Random isotopes in a harmonic two-sublattice square lattice: the zero-point energy

Atoms of mass 1 on the infinite two-sublattice square lattice (A and B sites alternate as on a chessboard) have one displacement x each. An A site (1/2 of all) has 4 neighbours, and a B site has 4 neighbours. A bond costs ½K(x_i − x_j)², with K = 1. Independently, with probability 1/5, each A atom has its mass multiplied by 2.
Bound the quantum ground-state energy per atom, e, with ħ = 1.

Bounds and ranges, including those in percent, are rounded outwards (lower ends down, upper ends up). Gaps and other percentages come from the printed bounds.

Let ξ = 1 or 1/2 be the factor on an A atom's inverse mass, so that ξ_k = ⟨ξᵏ⟩ = 0.9, 0.85, 0.825, 13/16. With D the force-constant matrix in mass-weighted coordinates, e = ½ tr √D per atom. This is 0.9580678 to 0.9580979 if every ξ = 1, and 0.8188855 to 0.8189105 if every ξ = 1/2. It is jointly concave in the ξ's and, as a trace norm, jointly convex in their square roots. By Jensen's inequality, the uniform crystal with ξ = 0.9 gives e ≤ 0.933545, and that with ξ = 0.8862 ≤ ⟨√ξ⟩² gives e ≥ 0.930027. With Φ the force constants, D has the spectrum of D′ = √Φ M⁻¹ √Φ, which is linear in the ξ's. Raising one ξ lowers D′^(−1/2), and with it the slope of e in any other, so e is also concave in the probability. Two pure domains thus give e ≥ 4/5 × 0.9580678 + 1/5 × 0.8188855 ≥ 0.930231.

At most μ₀ = 1 mode per atom can have ω > 0. The moments μ_k = tr Dᵏ per atom are sums over closed walks on the atoms. Staying has the weight 4/m on A and 4/m on B, and stepping along a bond −K/m. Using one A atom j times brings a factor ξ_j:
μ₁ = 2 + 2ξ₁ = 3.8
μ₂ = 8 + 4ξ₁ + 8ξ₂ = 18.4
μ₃ = 32 + 24ξ₁ + 24ξ₂ + 32ξ₃ = 100.4
μ₄ = 128 + 128ξ₁ + 144ξ₂ + 20ξ₁² + 128ξ₃ + 128ξ₄ = 591.4

Now 2e sums ω over the modes, and μ_k sums ω²ᵏ. By Hölder's inequality, e ≤ ½√(μ₀μ₁) ≤ 0.9747 and e ≥ ½√(μ₁³/μ₂) ≥ 0.8634. Polynomials that are nonnegative for ω ≥ 0 and have no odd power beyond ω, summed over the modes, do better:
(ω − 1.5)²(ω − 2.5)²(ω² + 8ω + 19.75) = ω⁶ − 20.75ω⁴ + 238.1875ω² − 480ω + 277.734375 ≥ 0, so 960e ≤ 277.734375μ₀ + 238.1875μ₁ − 20.75μ₂ + μ₃, or e ≤ 0.9391.
ω(ω − 2)²(ω − 2.5)²(404ω³ + 3636ω² + 11821ω + 14580) = 404ω⁸ − 8682ω⁶ + 72845.25ω⁴ − 360575ω² + 364500ω ≥ 0, so 729000e ≥ 360575μ₁ − 72845.25μ₂ + 8682μ₃ − 404μ₄, or e ≥ 0.9088.

Such polynomials with n double roots need the moments up to μ_2n, and the best roots are Gauss nodes. The moments are exact, from an expansion in the fluctuations of ξ with the listed number of terms.
n | μ_2n/μ_(2n−1) | terms | e ≥ | e ≤ | gap/upper bound | seconds from n − 1 to n
2 | 5.89 | 51 | 0.9123 | 0.9385 | 2.8% | 0.002
3 | 6.46 | 183 | 0.9232 | 0.9330 | 1.1% | 0.003
4 | 6.81 | 578 | 0.9267 | 0.9316 | 0.53% | 0.004
5 | 7.02 | 1780 | 0.92830 | 0.93095 | 0.28% | 0.006
6 | 7.16 | 5093 | 0.92905 | 0.93069 | 0.18% | 0.01
8 | 7.33 | 41634 | 0.92971 | 0.93047 | 0.082% | 0.1
10 | 7.44 | 324863 | 0.92997 | 0.93038 | 0.044% | 1
12 | 7.51 | 2482093 | 0.930101 | 0.930341 | 0.026% | 9
The moments haven't caught up with the lower bound from uniform crystals, and 0.930231 ≤ e ≤ 0.930341.

The random mixture lies at most 0.012% above two pure domains. At other probabilities, with n = 11 or the domains for the lower bound:
probability | μ₁ | μ₂ | e ≥ | e ≤ | excess over domains
0.1 | 3.9 | 19.2 | 0.944149 (domains) | 0.944258 | at most 0.012%
0.25 | 3.75 | 18 | 0.923272 (domains) | 0.923403 | at most 0.015%
0.5 | 3.5 | 16 | 0.888476 (domains) | 0.888623 | at most 0.017%
0.75 | 3.25 | 14 | 0.853681 (domains) | 0.853815 | at most 0.016%
0.9 | 3.1 | 12.8 | 0.832803 (domains) | 0.832918 | at most 0.014%